Bounds on CH₂⁶⁺ (line with spacings R and 3R/2, R = 1 bohr) carried over from other molecules

Two electrons move in the continuum around fixed nuclei: C, H(1) and H(2) lie on a line in that order, with spacings R and 3R/2, where R = 1. In atomic units Ĥ = h₁ + h₂ + 1/r₁₂, with h = −∇²/2 − 6/r_C − 1/r_H(1) − 1/r_H(2). Energies omit the nuclear repulsion, 6/1 + 1/1.5 + 6/2.5 ≈ 9.067. The point group is C∞v, of whose rotations about the z axis only multiples of 45° are used to sort the states. How well do certified results for other charges and sizes bound the energy E of its lowest singlet and triplet, with no new integral?

Bounds are rounded outwards (lower ones down, upper ones up), with L/κ and its weighted sum rounded down and the cost of missing charge up. Percentages come from the printed numbers.

Let another molecule have the certified lower bound L, and fit on some of these centres when enlarged κ times. Scaling gives κT − ΣZ/r + 1/r₁₂ ≥ L/κ with its charges Z, where T is the kinetic energy. From a library of solved molecules of comparable charge and size, a linear program picks some, with weights w that use no more repulsion than Ĥ has (Σw ≤ 1), and leave a share t = 1 − Σwκ ≥ 0 of T. If charges totalling z are missing once w is rounded down, they and tT are bounded like a hydrogenic atom, which costs z²/t for singlets and 5z²/(8t) for triplets. Then E is at least Σ wL/κ less that cost. Each row names a molecule, its charges and the centres that it is put on, and κ is the first two centres' distance here over that in the molecule (rounded up if irrational). The linear program is run with molecules of up to two and then three centres, and a run is left out if it closes under a tenth of the remaining gap to the direct upper bound below.

singlets of diatomics | L | κ | Z at C | Z at H(1) | Z at H(2) | L/κ | w
BHe⁵⁺ (5, 2) on C, H(1) | −25.252 | 1/1.25 = 0.8 | 5 | 2 | 0 | −31.565 | 0.175
BLi⁶⁺ (5, 3) on C, H(2) | −24.434 | 2.5/2.5 = 1 | 5 | 0 | 3 | −24.434 | 0.141
CH⁵⁺ (6, 1) on C, H(2) | −33.207 | 2.5/2.5 = 1 | 6 | 0 | 1 | −33.207 | 0.574
NC¹¹⁺ (7, 6) on C, H(1) | −56.939 | 1/1 = 1 | 7 | 6 | 0 | −56.939 | 0.108
weighted sum |  | 0.963 | 5.78 | 0.998 | 0.997 | −34.1793 | 0.998

With z = 0.22 + 0.002 + 0.003 and t = 0.037, E ≥ −34.1793 − 1.3683 = −35.5476. From above, the library's best singlet trial function for this shape, that of BH₂⁵⁺ (5, 1, 1) on C, H(1), H(2), with κ = 1, has T ≤ 21.993, 1/r₁₂ ≤ 2.811 and Σ1/r ≥ 9.363 at C, 2.028 at H(1) and 0.804 at H(2), so E ≤ 21.993 + (2.811 − 6·9.363 − 2.028 − 0.804) ≤ −34.206.

triplets of diatomics | L | κ | Z at C | Z at H(1) | Z at H(2) | L/κ | w
BHe⁵⁺ (5, 2) on C, H(1) | −19.284 | 1/1.25 = 0.8 | 5 | 2 | 0 | −24.105 | 0.5
BHe⁵⁺ (5, 2) on C, H(2) | −17.010 | 2.5/2.5 = 1 | 5 | 0 | 2 | −17.010 | 0.175
BLi⁶⁺ (5, 3) on C, H(2) | −19.815 | 2.5/2.5 = 1 | 5 | 0 | 3 | −19.815 | 0.162
NH⁶⁺ (7, 1) on C, H(2) | −30.191 | 2.5/2.5 = 1 | 7 | 0 | 1 | −30.191 | 0.162
weighted sum |  | 0.899 | 5.319 | 1 | 0.998 | −23.1303 | 0.999

With z = 0.681 + 0.002 and t = 0.101, E ≥ −23.1303 − 2.8867 = −26.0170.

triplets of up to three centres | L | κ | Z at C | Z at H(1) | Z at H(2) | L/κ | w
BHeH⁶⁺ (5, 1, 2) on C, H(1), H(2) | −19.183 | 1/1 = 1 | 5 | 1 | 2 | −19.183 | 0.355
NeH⁹⁺ (10, 1) on C, H(1) | −64.576 | 1/0.6 = 5/3 | 10 | 1 | 0 | −38.746 | 0.067
BHe⁵⁺ (5, 2) on C, H(1) | −19.284 | 1/1.25 = 0.8 | 5 | 2 | 0 | −24.105 | 0.288
NH⁶⁺ (7, 1) on C, H(2) | −30.191 | 2.5/2.5 = 1 | 7 | 0 | 1 | −30.191 | 0.288
weighted sum |  | 1847/1875 | 5.901 | 0.998 | 0.998 | −25.0432 | 0.998

With z = 0.099 + 0.002 + 0.002 and t = 28/1875, E ≥ −25.0432 − 0.4441 = −25.4873. From above, the library's best triplet trial function for this shape, that of BH₂⁵⁺ (5, 1, 1) on C, H(1), H(2), with κ = 1, has T ≤ 15.265, 1/r₁₂ ≤ 0.974 and Σ1/r ≥ 6.113 at C, 2.727 at H(1) and 1.020 at H(2), so E ≤ 15.265 + (0.974 − 6·6.113 − 2.727 − 1.020) ≤ −24.186.

Solving this system directly shows the losses. In brackets is each bound's distance from the direct upper bound, relative to the ionization energy (the ion's ground energy, from a separate trial function, less this level's upper bound: −19.403 + 35.213 = 15.810 for ¹Σ⁺, −19.403 + 24.785 = 5.382 for ³Σ⁺):

spin | direct enclosure | direct, without electron repulsion | carried lower bounds | carried upper bound
singlet | [−35.2130192, −35.2130060] | −38.826 (23%) | −35.5476 (2.1%) | −34.206 (6.4%)
triplet | [−24.786068, −24.785298] | −25.990 (22%) | −26.0170 (23%), −25.4873 (13%) | −24.186 (11%)

The carried bounds alone put the triplet at least 8.7187 above the singlet.